A Delsarte–Yudin test of 2 mutually unbiased bases in dimension 8 as a ground state of 1/r⁶ on ℂP⁷

N = 16 pure states of a system with 8 levels act as classical particles. Unit vectors x and y have the distance r = √(1 − |⟨x,y⟩|²). The energy E sums 1/r⁶ over all 120 pairs, and E₀ is its minimum. The candidate is 2 of the 9 mutually unbiased bases that are known to exist here.

Bounds are rounded outwards (lower ones down, upper ones up). Unlike other decimals, differences from a bound (also as percentages) use its printed value.

A vector is orthogonal to the 7 others of its basis, and has squared overlap 1/8 with the 8 in other bases.

With t = |⟨x,y⟩|², a pair has f(t) = 1/(1 − t)³. The zonal polynomials of ℂP⁷ are P₁ = (8t − 1)/7, P₂ = (45t² − 18t + 1)/28, P₃ = (220t³ − 165t² + 30t − 1)/84, … Decimals are calculated from unrounded values, and then rounded.
t | partners n | f | P₁ | P₂ | P₃
0 | 7 | 1 | −1/7 | 1/28 | −1/84
1/8 | 8 | 512/343 | 0 | −5/256 | 11/1536
So E/N = ½ Σ n f = 6497/686. The candidate's structure factors S_k = 1 + Σ n P_k are S₁ = 0, S₂ = 35/32, S₃ = 187/192, so it's a 1-design. Any configuration's S_k are sums of squares, and for h = Σ c_k P_k,
2E/N = 16c₀ − h(1) + Σ n (f − h) + Σ_(k≥1) c_k S_k.
A bound needs h ≤ f and c₁, c₂, … ≥ 0.

Interpolating f at its own 0, 1/8, 1/8 gives Newton coefficients 1, 1352/343, 22592/2401, and h = 4961/3087 + (9798/1715) P₁ + (90368/15435) P₂. It proves E₀/N ≥ 6.269, and misses the candidate by (c₂S₂)/2 ≈ 3.20.

With S₁ = 0 the 15 partners have the mean t = 1/15, so Jensen's inequality suggests a tangent there. At t = 1/15, f = 3375/2744 and f′ = 151875/38416, so the tangent is h = 64125/43904 + (151875/43904) P₁. The slack f − h = (225/38416)(t − 1/15)²(1291 − 1770t + 675t²)/(1 − t)³ is nonnegative on [0, 1). Hence E₀/N ≥ (16c₀ − h(1))/2 = (16 × 64125/43904 − 3375/686)/2, and
9.224 ≤ E₀/N ≤ 9.471.

These bounds differ by 0.247, which is 6.8% of the 3.65 saved over random positions. Of the slack, 47.8% comes from t = 0 and 52.2% from t = 1/8. The candidate is not a ground state: numerical descent reaches a verified E/N ≤ 9.225, which is below the candidate's E/N by 0.246, or over 99% of the gap. So 9.224 ≤ E₀/N ≤ 9.225.